An off-centre donor in a parabolic well and a perpendicular magnetic field

The confinement has ω_z = 0.1, and B = 3 lies along z. In effective atomic units and without spin, H = ½(p + A)² + 0.005(z − 0.5)² − 1/r, with A = (−1.5y, 1.5x, 0). Enclose E, the lowest level with L_z = m = −3, in the 3D continuum.

Bounds, including intermediate ones, are rounded outwards (lower ones down, upper ones up), and each ε up to which W ≥ 0 is proved is rounded down. Gaps and percentages come from the printed numbers.

In this sector H = H₀ − 1/r with H₀ = ½p² + 1.125ρ² + 0.005z² − 0.005z − 4.49875, where ρ² = x² + y². Its transverse frequency is 1.5. Its spectrum in the sector starts at E₀ = 4·1.5 + 0.5·0.1 − 4.5 = 1.55.

Dropping the harmonic terms leaves the Coulomb level n = 4, so E ≥ −1/32 − 4.5. By the diamagnetic inequality, 0.285(p + A)² − 1/r ≥ −0.5/0.57. The rest of H is at least 0.6777, so E ≥ −0.1995. The tangent 1.125ρ² ≥ 4.4237 − 4.34875/ρ² turns |m| = 3 into 0.55 and n into 1.55, so dropping the well in z, E ≥ −0.2845. Giving 0.049p² to the attraction puts its level n = 4 at −0.03125/0.098. Then H₀ − 0.049p² starts at 6.05·√0.902 − 4.5 ≥ 1.2459. Together, E ≥ 0.9270. From above, the trial function r³ e^(−λr) with nℓ = 4f has ⟨H⟩ = 0.5λ² − 0.25λ − 4.49875 + 22.5125/λ², and λ = 2.7 gives E ≤ 1.5594.

To prove E ≥ ε, show that H − ε has no negative eigenvalue. For a share t of the kinetic energy, write H − ε = [t(p² + λ²)/2 − 1/r] + W. The bracket is diagonal in the Sturmians, which are Coulomb functions with the common exponent λ and ⟨1/r⟩ = 1. Its entries are tλn − 1, with n = radial nodes + ℓ + 1, so only the first few are negative. If W ≥ 0, then W ≥ WP(PWP)⁻¹PW for any projector P (Aronszajn), and with P on a few Sturmians that leaves a finite matrix. For one function φ, with w = ⟨s, Wφ⟩ on each Sturmian s, the determinant changes sign, so that one negative eigenvalue is lifted, if ⟨φ, Wφ⟩ + Σw²/(tλn − 1) < 0. Sturmians left out of a table have w = 0.

Take t = 0.078, λ = 3 and ε = 0.958. Then H₀ − 0.039p² starts at 6.05·√0.922 − 4.5 ≥ 1.3092. That is at least ε + tλ²/2 = 1.309, so W ≥ 0. For the single Sturmian φ with nℓ = 4f,
  Wφ = [11.064/r − 9.95675 + 1.125ρ² + 0.005z² − 0.005z]φ.
The table has each operator's element between s and φ at λ = 1. By scaling, w is their sum with the weights −9.95675/3 ≈ −3.3189, 1.125/3³ ≈ 0.041667, 0.005/3³ ≈ 1.8519e-4 and −0.005/3² ≈ −5.5556e-4, plus 11.064 for s = φ.
s (nℓ) | overlap | ρ² | z² | z | w | tλn − 1 | w²/(tλn − 1)
4f | 4 | 80 | 10 | 0 | 1.124 | −0.064 | −19.74
5f | −√2 | −60√2 | −15√2/2 | 0 | 1.156 | 0.17 | 7.861
5g | 0 | 0 | 0 | 5√2 | −0.003928 | 0.17 | 9.1e-5
6f | 0 | 40 | 5 | 0 | 1.668 | 0.404 | 6.887
6g | 0 | 0 | 0 | −√5 | 0.001242 | 0.404 | 3.8e-6
6h | 0 | −8√5 | 8√5 | 0 | −0.7420 | 0.404 | 1.363
7f | 0 | −4√30/3 | −√30/6 | 0 | −0.3045 | 0.638 | 0.1453
7h | 0 | 4√15/3 | −4√15/3 | 0 | 0.2142 | 0.638 | 0.07191
The last column and ⟨φ, Wφ⟩ = 1.124 add up to −2.3 < 0. That lifts the bracket's only negative entry, so E ≥ 0.958.

Now P takes all Sturmians with n ≤ N. The upper bound is Rayleigh–Ritz's in the same shells, with its own λ, and both are checked in interval arithmetic.
N | functions | λ | t | lower | upper | gap/binding | seconds, given λ
4 | 1 | 2.9 | 0.081 | 0.959 | 1.56 | 1.2 | 0.01
5 | 3 | 3.5 | 0.063 | 0.970 | 1.33 | 0.69 | 0.01
6 | 6 | 3 | 0.074 | 0.988 | 1.15 | 0.31 | 0.01
8 | 15 | 4 | 0.049 | 1.005 | 1.068 | 0.12 | 0.01
10 | 28 | 4 | 0.0477 | 1.020 | 1.047 | 0.052 | 0.02
13 | 55 | 4 | 0.047 | 1.0290 | 1.0354 | 0.012 | 0.02
17 | 105 | 4 | 0.0469 | 1.03089 | 1.03188 | 0.0019 | 0.05
23 | 210 | 4 | 0.04689 | 1.031230 | 1.031286 | 1.1e-4 | 0.3
31 | 406 | 5 | 0.03335 | 1.0312500 | 1.03125189 | 3.6e-6 | 1
39 | 666 | 6 | 0.02465 | 1.031251272 | 1.031251325 | 1.0e-7 | 4
The binding energy obeys 0.518748675 ≤ E₀ − E ≤ 0.518748728, and relative gaps use its lower end. The earlier lower bounds fall short of the best upper one by 1070% (free atom), 237% (diamagnetic inequality), 254% (tangent), 20% (shared kinetic energy) and 14% (one-function projection). For a host like GaAs (mass 0.067, permittivity 12.5) the energy unit is 11.7 meV, so this level lies about 6.07 meV below E₀ at 20.3 T.

Keeping only the lowest angular momenta, at N = 23 and the same λ, with t searched afresh:
max ℓ | its weight in ψ at N = 39 (uncertified) | lower | upper
3 | 0.7782 | 0.985 | 1.25
4 | 2.0e-4 | 0.985 | 1.25
5 | 0.1590 | 1.013 | 1.099
6 | 1.4e-4 | 1.013 | 1.099
7 | 0.0439 | 1.0239 | 1.057

At N = 23 and λ = 4, a small t leaves more Sturmians with tλn < 1, and a large t makes W ≥ 0 fail sooner:
t | 1/(tλ) | W ≥ 0 is proved up to ε = | lower
0.005 | 50.0 | 1.4948 | none found
0.01 | 25.0 | 1.4396 | none found
0.03 | 8.33 | 1.2185 | 1.03085
0.04689 | 5.33 | 1.0313 | 1.031230
0.093 | 2.69 | 0.5178 | 0.517

The best Ritz function's moments (uncertified), with the first trial's in brackets, are ⟨1/r⟩ ≈ 0.561 (0.675), ⟨ρ²⟩ ≈ 2.58 (2.74), ⟨z²⟩ ≈ 1.66 (0.343) and ⟨z⟩ ≈ 0.0558 (0).

Other levels, bounded the same way:
sector | level | lower | upper | level − E ≥ | ≤
m = 0 | 1 | 0.33923 | 0.33924 | −0.69203 | −0.69201
m = −1 | 1 | 0.80283 | 0.80284 | −0.22843 | −0.22841
m = −2 | 1 | 0.95113 | 0.95114 | −0.08013 | −0.08011

Varying a factor on the confining frequencies:
factor | E₀ | binding at least | at most
0.3 | 1.515 | 0.49264 | 0.49266
0.7 | 1.535 | 0.50861 | 0.50862
1 | 1.55 | 0.51874 | 0.51875
1.4 | 1.57 | 0.53022 | 0.53023